Weighted cluster bounds for the extended Hubbard model on the chain at n = 7/8

Spin-½ electrons move on an infinite one-dimensional lattice. The bonds are j–(j+1). Each site has two bonds.

  H = Σ_bonds [−t T_ij + V n_i n_j] + Σ_sites U d_i,

with T_ij = Σ_σ (c†_iσ c_jσ + h.c.), n_i = n_i↑ + n_i↓ and d_i = n_i↑ n_i↓. Here t = 1, V = 0.5 and U = 5. There are n = 7/8 electrons per site, and e is the ground-state energy per site. How well do clusters of 2 to 8 sites bound e from below?

Bounds are rounded outwards (lower ones down, upper ones up), and levels are rounded down unless marked “about”; a tiny safety margin can shift even round values. Unless stated otherwise, gaps and percentages come from the printed numbers.

Single bonds. Sharing each site's terms equally among its bonds writes H as a sum of two-site operators h.
  1 per cell: h = −T_12 + 0.5 n_1 n_2 + 2.5(d_1 + d_2). Its covalent and even ionic singlets form [[0.5, −2], [−2, 2.5]]. With N = 0 to 4 electrons the lowest levels are 0, −1, 1.5 − √5 ≥ −0.7361, 2.5 and 7.
A bond holds N = 7/4 on average, and the cheapest mixture has N = 1 and 2, with weights 1/4 and 3/4, so e ≥ 1/4 × (−1) + 3/4 × (−0.7361) ≥ −0.8021.

Upper bounds come from trial states. Uncorrelated sites, filled at random so as to minimize just the on-site terms, have energy 49/128. A Hartree–Fock state in a tripled cell (local spins up to 0.34, hardly any net spin) gives e ≤ −0.1112. Matrix-product states of bond dimension 16, 40 and 100 give e ≤ −0.3066, −0.3110 and −0.3118. A gap is the distance from a lower bound to −0.3118, relative to the energy 49/128 + 0.3118 ≈ 0.6946 gained over the uncorrelated sites.

Anderson's clusters. Averaging a ground state over the lattice's symmetries keeps its energy and gives equivalent terms equal means. So if a cluster operator h has the same total coefficient, for each type of term, as one cell of H − μ Σ n_i, then e − 0.875μ = ⟨h⟩, which is at least the lowest level λ of h over all sectors of particle number and Sᶻ. Each bound has its own best μ, and a cluster's means refer to a mixture of the lowest states of h with the right density. The table gives the lower bound on e when each total is shared equally, and when the shares are optimized.
row | sites | bonds | largest sector | equal weights | optimized | gap | seconds
(a) | 0 1 2 | 2 | 9 | −0.5034 | −0.4782 | 24% | <0.1
(b) | 0 1 2 3 | 3 | 36 | −0.4668 | −0.4077 | 14% | <0.1
(c) | 0 1 2 3 4 | 4 | 100 | −0.4401 | −0.3790 | 9.7% | 0.1
(d) | 0 1 2 3 4 5 | 5 | 400 | −0.4168 | −0.3573 | 6.6% | 0.3
(e) | 0 1 2 3 4 5 6 | 6 | 1225 | −0.4156 | −0.3508 | 5.6% | 1
(f) | 0 1 2 3 4 5 6 7 | 7 | 4900 | −0.3972 | −0.3406 | 4.1% | 8
Optimized, (c) with 5 sites beats every equal-weight row.

Number the sites as listed, from 1. Row (a) has bonds 12 23. Its optimized weights, at μ = 2.02, round to
  h = −(T_12 + T_23)/2 + 2.11(d_1 + d_3)/2 + 2.89 d_2 + 0.5(n_1 n_2 + n_2 n_3)/2 − 0.9(n_1 + n_3)/2 − 1.12 n_2.
With 0, 1, 2, … electrons the lowest levels are about 0.00, −1.57, −2.245, −2.246, −1.56, −0.07, 2.96. The proved minimum gives e ≥ −2.2459 + 2.02 × 0.875 = −0.4784. A separate certificate, not shown, has less rounded coefficients, and its own minimum over all particle numbers gives −0.4782.

Row (c) has bonds 12 23 34 45. Its optimized weights, at μ = 2.14, round to
  h = −0.32(T_12 + T_45)/2 − 0.68(T_23 + T_34)/2 + 0.69(d_1 + d_5)/2 + 2.53(d_2 + d_4)/2 + 1.78 d_3 + 0.14(n_1 n_2 + n_4 n_5)/2 + 0.36(n_2 n_3 + n_3 n_4)/2 − 0.34(n_1 + n_5)/2 − 1.05(n_2 + n_4)/2 − 0.75 n_3.
The levels are about 0.00, −1.14, −1.82, −2.10, −2.251, −2.252, −2.02, −1.64, −0.73, 0.68, 2.72. The proved minimum gives e ≥ −2.2519 + 2.14 × 0.875 = −0.3794. A separate certificate with less rounded coefficients gives −0.3790.

Row (d) has bonds 12 23 34 45 56. Its optimized weights, at μ = 2.09, round to
  h = −0.22(T_12 + T_56)/2 − 0.48(T_23 + T_45)/2 − 0.3 T_34 + 0.39(d_1 + d_6)/2 + 1.76(d_2 + d_5)/2 + 2.85(d_3 + d_4)/2 + 0.02(n_1 n_2 + n_5 n_6)/2 + 0.29(n_2 n_3 + n_4 n_5)/2 + 0.19 n_3 n_4 − 0.12(n_1 + n_6)/2 − 0.7(n_2 + n_5)/2 − 1.27(n_3 + n_4)/2.
The levels are about 0.00, −1.02, −1.67, −1.97, −2.139, −2.186, −2.186, −2.01, −1.83, −1.15, −0.35, 1.00, 2.82. The proved minimum gives e ≥ −2.1865 + 2.09 × 0.875 ≥ −0.3578. A separate certificate with less rounded coefficients gives −0.3573.

Row (e) has bonds 12 23 34 45 56 67. In its certificate, at μ = 2.19, h is the sum over rows of the coefficient times the average of the operators.
operators | equal share | mean at equal shares (uncertified) | optimized coefficient, rounded
T_ij, total −1:
  T_12, T_67 | 1/3 | 1.28 | −0.12
  T_23, T_56 | 1/3 | 0.88 | −0.35
  T_34, T_45 | 1/3 | 1.13 | −0.53
d_i, total 5:
  d_1, d_7 | 2/7 | 0.07 | 0.22
  d_2, d_6 | 2/7 | 0.08 | 1.17
  d_3, d_5 | 2/7 | 0.06 | 2.26
  d_4 | 1/7 | 0.09 | 1.35
n_i n_j, total 0.5:
  n_1 n_2, n_6 n_7 | 1/3 | 0.72 | 0.04
  n_2 n_3, n_5 n_6 | 1/3 | 0.62 | 0.17
  n_3 n_4, n_4 n_5 | 1/3 | 0.55 | 0.29
n_i, total −2.19:
  n_1, n_7 | 2/7 | 0.95 | −0.13
  n_2, n_6 | 2/7 | 0.89 | −0.51
  n_3, n_5 | 2/7 | 0.79 | −0.97
  n_4 | 1/7 | 0.86 | −0.58
The levels are about 0.00, −0.93, −1.56, −1.91, −2.13, −2.21, −2.267, −2.267, −2.20, −2.09, −1.66, −1.10, −0.25, 0.99, 2.62. The proved minimum gives e ≥ −2.2673 + 2.19 × 0.875 ≥ −0.3511. A separate certificate with less rounded coefficients gives −0.3508. Equal weights let ⟨T_12⟩ exceed ⟨T_23⟩ by 0.40, and the optimum brings both to about 1.04.

Reweighting (e) gains 0.0648, or 62% of its gap at equal weights. By the unrounded bounds of separate runs, reweighting only n_i gives 21% of that gain, only T_ij gives 16%, only n_i n_j gives 13% and only d_i gives 3%. Reweighting all but n_i gives 83%, all but T_ij gives 70%, all but n_i n_j gives 99% and all but d_i gives 37%.

The gap 0.0390 of (e) splits among the terms of H by the difference of their uncertified means:
term | coefficient per site | mean in the bound | in the best trial state | part of the gap
T_ij | −1 | 1.0420 | 0.9954 | 0.047
d_i | 5 | 0.0714 | 0.0690 | −0.012
n_i n_j | 0.5 | 0.6687 | 0.6768 | 0.004

Result: −0.3406 ≤ e ≤ −0.3118, a gap of 4.1%. The lower bound comes from row (f), by a separate certificate that is not shown. The best mean-field energy found, −0.1112, is too high by 0.2006 to 0.2294.